How many s, p, d, f and g electrons does Tl³⁰⁺ have?

Tl³⁰⁺ (antimony-like thallium) has 51 electrons and a fixed nucleus, with H = Σᵢ(−½∇ᵢ² − 81/rᵢ) + W (continuum, nonrelativistic, atomic units), where W sums 1/rᵢⱼ over 1275 pairs. Let n count the electrons with orbital angular momentum l. Bound ⟨n⟩ in an exact ground state, of energy E.

Bounds are rounded outwards (lower ones down, upper ones up). The gap and percentages come from the printed numbers.

The Hartree–Fock determinant [Kr] 4d¹⁰ 4f⁵ ⁶H° gives E ≤ −18519. So for any number t, a lower bound L on H + tn gives, in the ground state, t⟨n⟩ ≥ L − E ≥ L + 18519. Smearing the 51 electrons to Gaussians of width s lowers their repulsion, and their difference from a screening charge (charges q shaped like exp(−r²/a²)) has a positive Coulomb energy. Dropping that square gives Onsager's inequality W ≥ Σᵢu(rᵢ) − D, with u(r) = maxₛ[Σq erf(r/√(a² + s²))/r − 1/(√(2π)s)] and D = ΣΣqq′/√(π(a² + a′²)). That leaves independent electrons, whose lowest levels we add up. At t = 0, (q, a) = (1.6, 0.018), (5.8, 0.05), (16.1, 0.13), (27.3, 0.34) gives D ≤ 5197.29 (the unrounded sum of self-energies near 56.7, 268, 795, 874 and cross terms near 197, 221, 145, 756, 520, 1362). At a few radii, with one term for each Gaussian and the smeared electron's self-energy last, adding the terms as rounded:

r | best s | u(r) | screened charge 81 − ru
0.01 | 0.013 | 76 + 125 + 139 + 91 − 31 = 400 | 77.0
0.02 | 0.015 | 62 + 119 + 138 + 90 − 27 = 382 | 73.4
0.05 | 0.024 | 31.4 + 92.5 + 131.1 + 89.7 − 16.6 = 328.1 | 64.6
0.1 | 0.038 | 16.0 + 56.6 + 113.3 + 87.5 − 10.5 = 262.9 | 54.7
0.2 | 0.065 | 8.0 + 29.0 + 76.3 + 80.0 − 6.1 = 187.2 | 43.6
0.5 | 0.16 | 3.20 + 11.60 + 32.18 + 51.33 − 2.49 = 95.82 | 33.1
1 | 0.39 | 1.60 + 5.80 + 16.09 + 27.13 − 1.02 = 49.60 | 31.4

Lower bounds on the filled levels of −½∇² − 81/r + u are 1s² −2896.13, 2s² −524.55, 2p⁶ −507.99, 3s² −155.97, 3p⁶ −147.90, 3d¹⁰ −132.51, 4s² −62.06, 4p⁶ −58.41, 4d¹⁰ −51.61, 4f⁵ −42.61, so E ≥ −13617.47 − 5197.29 ≥ −18815. That gap, 296 or 1.6% of the upper bound's size, gets divided by t, so t can't be small, while a large t distorts the atom.

The term tn shifts every level of one l by t, so t > 0 bounds the count from below and t < 0 from above. Each time the screening is refitted and the levels are refilled. An l that the determinant leaves empty is only lowered. The table has the best t tried from a round series, and, if that gives information, a smaller and a larger one.

l | t | L | count
s | 200 | −17749 | ≥ 3.8
s | 500 | −16567 | ≥ 3.9
s | 1000 | −15567 | ≥ 2.9
s | −20 | −18995 | ≤ 23.8
s | −50 | −19375 | ≤ 17.2
s | −100 | −20565 | ≤ 20.5
p | 50 | −18120 | ≥ 7.9
p | 100 | −17520 | ≥ 9.9
p | 200 | −16835 | ≥ 8.4
p | −20 | −19212 | ≤ 34.7
p | −50 | −20004 | ≤ 29.7
p | −100 | −21730 | ≤ 32.2
d | 50 | −18214 | ≥ 6.1
d | 100 | −17715 | ≥ 8.0
d | 200 | −17561 | ≥ 4.7
d | −20 | −19236 | ≤ 35.9
d | −50 | −20073 | ≤ 31.1
d | −100 | −21721 | ≤ 32.1
f | 7000 | −18755 | ≥ −0.1 (no information)
f | −20 | −19013 | ≤ 24.7
f | −50 | −19563 | ≤ 20.9
f | −100 | −20713 | ≤ 22.0
g | −15 | −18815 | ≤ 19.8
g | −30 | −18850 | ≤ 11.1
g | −70 | −19553 | ≤ 14.8

With the s levels lowered by 50, (q, a) = (3.9, 0.027), (15.7, 0.099), (22.9, 0.29), (8, 1.1) gives D ≤ 4647.89 and, per electron, the lower bounds 1s² −2960.02, 2s² −587.91, 2p⁶ −521.29, 3s² −218.71, 3p⁶ −160.69, 3d¹⁰ −145.45, 4s² −121.12, 5s² −87.60, 6s² −72.89, 4p⁶ −67.49, 7s² −65.35, 8s² −61.04, 4d⁷ −60.86, so H + tn ≥ −14726.62 − 4647.89 ≥ −19375. Compared with t = 0, the filling has 2 more in 5s, 2 more in 6s, 2 more in 7s and 2 more in 8s, with 3 fewer in 4d and 5 fewer in 4f. Hence the s count is ≤ (−19375 + 18519)/(−50) ≤ 17.2.

With the d levels raised by 100, (q, a) = (1.7, 0.018), (6.5, 0.053), (18.1, 0.15), (24.3, 0.35) gives D ≤ 5153.33 and, per electron, the lower bounds 1s² −2899.36, 2s² −526.93, 2p⁶ −510.71, 3s² −156.29, 3p⁶ −148.33, 4s² −62.41, 4p⁶ −58.77, 4f¹⁴ −42.75, 3d¹⁰ −33.25, 5s −32.98, so H + tn ≥ −12560.82 − 5153.33 ≥ −17715. Compared with t = 0, the filling has 9 more in 4f and 1 more in 5s, with 10 fewer in 4d. Hence the d count is ≥ (−17715 + 18519)/100 ≥ 8.0.

With the f levels lowered by 50, (q, a) = (2.1, 0.02), (7.4, 0.061), (25.2, 0.18), (16, 0.54) gives D ≤ 4868.01 and, per electron, the lower bounds 1s² −2908.97, 2s² −534.26, 2p⁶ −518.39, 3s² −162.41, 3p⁶ −154.53, 3d¹⁰ −139.52, 4f¹⁴ −97.52, 5f⁹ −76.15, so H + tn ≥ −14694.63 − 4868.01 ≥ −19563. Compared with t = 0, the filling has 9 more in 4f and 9 more in 5f, with 2 fewer in 4s, 6 fewer in 4p and 10 fewer in 4d. Hence the f count is ≤ (−19563 + 18519)/(−50) ≤ 20.9.

Taking the best rows, and that each count lies between 0 and 51:

l | determinant | certified
s | 2 + 2 + 2 + 2 | 3.9 to 17.2
p | 6 + 6 + 6 | 9.9 to 29.7
d | 10 + 10 | 8.0 to 31.1
f | 5 | 0.0 to 20.9
g | 0 | 0.0 to 11.1

The lower bounds account for 21.8 of the 51 electrons, or 43%. The table shows a positive mean count for s, p and d, and leaves that open for f and g.